Weighted clusters for the transverse-field Ising ferromagnet on the pendant-spin diamond lattice, J = (−1, −1), h = 2

Spins 1/2 with Pauli matrices X, Y, Z sit on the infinite diamond lattice with one extra site hanging from every site. Its 3D cell has four sites (A1, A2, B1, B2), and A2(1,0,0) is A2 shifted by (1,0,0) cells. Each cell's six bonds form two symmetry classes:
class 1, J₁ = −1: A1–A2, A1–A2(1,0,0), A1–A2(0,1,0), A1–A2(0,0,−1) (making a connected net)
class 2, J₂ = −1: A1–B1, A2–B2 (to the pendant sites, making dimers)
H = Σ J ZᵢZⱼ − h Σ Xᵢ counts each bond once, with h = 2. Bound the ground-state energy per site, e.

Bounds are rounded outwards (lower ones down, upper ones up). Unless stated otherwise, gaps and percentages come from the printed numbers.

Let z₁, z₂ be the means of ⟨ZZ⟩ over each class and x(A), x(B) those of ⟨X⟩ over each letter's sites. Then e = −z₁ − 0.5 z₂ − x(A) − x(B). A site's X term anticommutes with its half of its bonds, of norm 2.5 at an A site and 0.5 at a B site. Their squares add, so e ≥ −(1/2)√(2² + 2.5²) − (1/2)√(2² + 0.5²) ≥ −2.6316.

Any state bounds e from above. These repeat a unit along the given cell vectors, perhaps with commuting or disjoint gates on top, so that interval arithmetic can evaluate them on the infinite lattice.
optimized unit | repeated by | e ≤
four unentangled spins | (1,0,0) (0,1,0) (0,0,1) | −2.3426
four spins with 6 commuting gates exp(−iθSᶻSᶻ), one a bond, in local axes | (1,0,0) (0,1,0) (0,0,1) | −2.3534
one 16-site cluster | (1,1,1) (1,−1,1) (1,−1,−1) | −2.3519
one 16-site cluster joined by two 4-site gates | (1,0,2) (1,0,0) (1,−2,0) | −2.3534

For Anderson's cluster bound, spread one cell's total couplings, −4 for z₁, −2 for z₂, −4 for x(A) and −4 for x(B), over the matching terms in a cluster, to make an operator W. Averaged over its symmetry copies, ⟨W⟩ = 4e in the ground state, so e ≥ λ/4 for its lowest eigenvalue λ. The weights can be tuned, and other terms added with weights that cancel over equivalent places, since neither changes that average. These are six of 30 clusters tried with tuned weights, each the best trade-off of bound and simplicity in its size range, except V, picked as a weaker contrast:
I, A1 with four of its five neighbours: A1, B1, A2(1,0,0), A2(0,1,0), A2(0,0,−1)
II, A1 with its five neighbours: A1, B1, A2, A2(1,0,0), A2(0,1,0), A2(0,0,−1)
III, A1 with its five neighbours and three further sites: A1, A2, B1, A2(1,0,0), A2(0,1,0), A2(0,0,−1), A1(−1,0,0), A1(0,−1,0), A1(0,0,1)
IV, a class-1 bond with its eight neighbours: A1, A2, B1, B2, A1(−1,0,0), A1(0,−1,0), A1(0,0,1), A2(1,0,0), A2(0,1,0), A2(0,0,−1)
V, A1 with its five neighbours and four further sites: A1, B1, A2, A2(1,0,0), A2(0,1,0), A2(0,0,−1), B2, B2(1,0,0), B2(0,1,0), B2(0,0,−1)
VI, A1 with its five neighbours and six further sites: A1, A2, B1, A2(1,0,0), A2(0,1,0), A2(0,0,−1), B2(1,0,0), B2(0,1,0), B2(0,0,−1), A1(−1,0,0), A1(0,−1,0), A1(0,0,1)

The table has certified lower bounds on e, with the number of free weights in brackets. The gap is from a row's best bound to the best trial state's energy, relative to that energy's magnitude, 2.3534.
cluster | sites | bonds by class | equal weights | tuned weights | added pair terms | added three-site terms | gap | seconds
I | 5 | 3+1 | −2.4511 | −2.3939 (1) | none free | none free | 1.7% | 0.1
II | 6 | 4+1 | −2.4508 | −2.3776 (1) | none free | none free | 1.0% | 0.2
III | 9 | 7+1 | −2.4448 | −2.3670 (5) | −2.3591 (21) | −2.3586 (93) | 0.22% | 21
IV | 10 | 7+2 | −2.4422 | −2.3629 (2) | −2.3587 (10) | −2.3586 (36) | 0.22% | 3
V | 10 | 4+5 | −2.4253 | −2.3711 (3) | −2.3706 (8) | −2.3706 (22) | 0.73% | 2
VI | 12 | 7+4 | −2.4287 | −2.3629 (7) | −2.3580 (34) | not run | 0.20% | 7
On VI, tuned weights close 87% of the gap from −2.4287 and added pair terms 6.5%. The 9 sites of III beat the 10 of V by 0.012.

Number the sites of IV from 1 to 10. Each row's terms share its weight evenly.
for | terms | equal weight | mean in a ground state of that W | tuned weight
z₁ | 1–2 | −4/7 | 0.850 | −1.2
z₁ | 1–8, 1–9, 1–10, 2–5, 2–6, 2–7 | −24/7 | 0.684 | −2.8
z₂ | 1–3, 2–4 | −2 | 0.426 | −2
x(A) | 1, 2 | −1 | 0.335 | −2.8
x(A) | 5, 6, 7, 8, 9, 10 | −3 | 0.713 | −1.2
x(B) | 3, 4 | −4 | 0.903 | −4
Equal weights let x(A) be 0.335 on site 1 but 0.713 on the equivalent site 5. Tuning gives these two terms the weights −1.4 and −0.20, and both means become 0.519 in a mixture of the tuned W's lowest states. With these rounded weights, interval Cholesky factorization proves W ≥ −9.4514, so e ≥ −2.3629.

That optimum still tells apart operators that the lattice makes equivalent. Added terms equalize the sets (a) and (b) in turn, each the best of up to four tried, using two of the eight further free weights.
set | added terms | mean just before its turn | weight
(a) | Z₁Z₇, Z₂Z₈, Z₂Z₉, Z₁Z₅, Z₁Z₆, Z₂Z₁₀ | 0.718 | −1.89
(a) | Z₅Z₆, Z₅Z₇, Z₆Z₇, Z₈Z₉, Z₈Z₁₀, Z₉Z₁₀ | 0.741 | 1.89
(b) | Y₁Y₇, Y₂Y₈, Y₂Y₉, Y₁Y₅, Y₁Y₆, Y₂Y₁₀ | −0.023 | −0.39
(b) | Y₅Y₆, Y₅Y₇, Y₆Y₇, Y₈Y₉, Y₈Y₁₀, Y₉Y₁₀ | 0.007 | 0.39
The six earlier weights are now −1.08, −2.92, −2, −3.66, −0.34, −4. With this rounding, W ≥ −9.4351, so e ≥ −2.3588, a gain of 0.0041. With unrounded weights, the two steps bring 55% and 45% of the gain. The table's −2.3587 comes from a separate certificate, with all ten free weights tuned to seven decimals.

The best lower bound is the table's entry for VI with added pair terms, whose certificate isn't printed. So −2.3580 ≤ e ≤ −2.3534, which is 0.0108 to 0.0154 below the unentangled state's −2.3426. Quantum Monte Carlo on 864 sites at temperature 1/10 gives an uncertified −2.3541 ± 0.0004.
uncertified mean | optimum of cluster VI | best trial state | difference × coefficient in e
z₁ | 0.7480 | 0.7697 | −0.0217
z₂ | 0.3742 | 0.3809 | −0.0034
x(A) | 0.5041 | 0.4778 | 0.0263
x(B) | 0.9188 | 0.9156 | 0.0032
The last column adds up to 0.0044, which differs from cluster VI's gap of 0.0046 owing to rounding.

Retuning cluster IV, without added terms, at other values of h gives these bounds, beside its uncertified means:
h | e ≥ | z₁ | z₂ | x(A) | x(B)
0.5 | −1.5720 | 0.99 | 0.89 | 0.10 | 0.45
1 | −1.7623 | 0.95 | 0.68 | 0.22 | 0.72
1.5 | −2.0323 | 0.87 | 0.51 | 0.36 | 0.85
2.5 | −2.7500 | 0.54 | 0.28 | 0.70 | 0.96
3 | −3.1835 | 0.38 | 0.21 | 0.83 | 0.98
4 | −4.1195 | 0.21 | 0.14 | 0.93 | 0.99
Used as a trial state at another h, the original ground state has energy e + (−0.5 x(A) − 0.5 x(B))(h − 2), which can't be below that row's bound. Since e ≤ −2.3534, h = 2.5 gives 0.5 x(A) + 0.5 x(B) ≤ (−2.7500 + 2.3534)/(−0.5) ≤ 0.794 and h = 1.5 gives 0.5 x(A) + 0.5 x(B) ≥ (−2.0323 + 2.3534)/0.5 ≥ 0.642.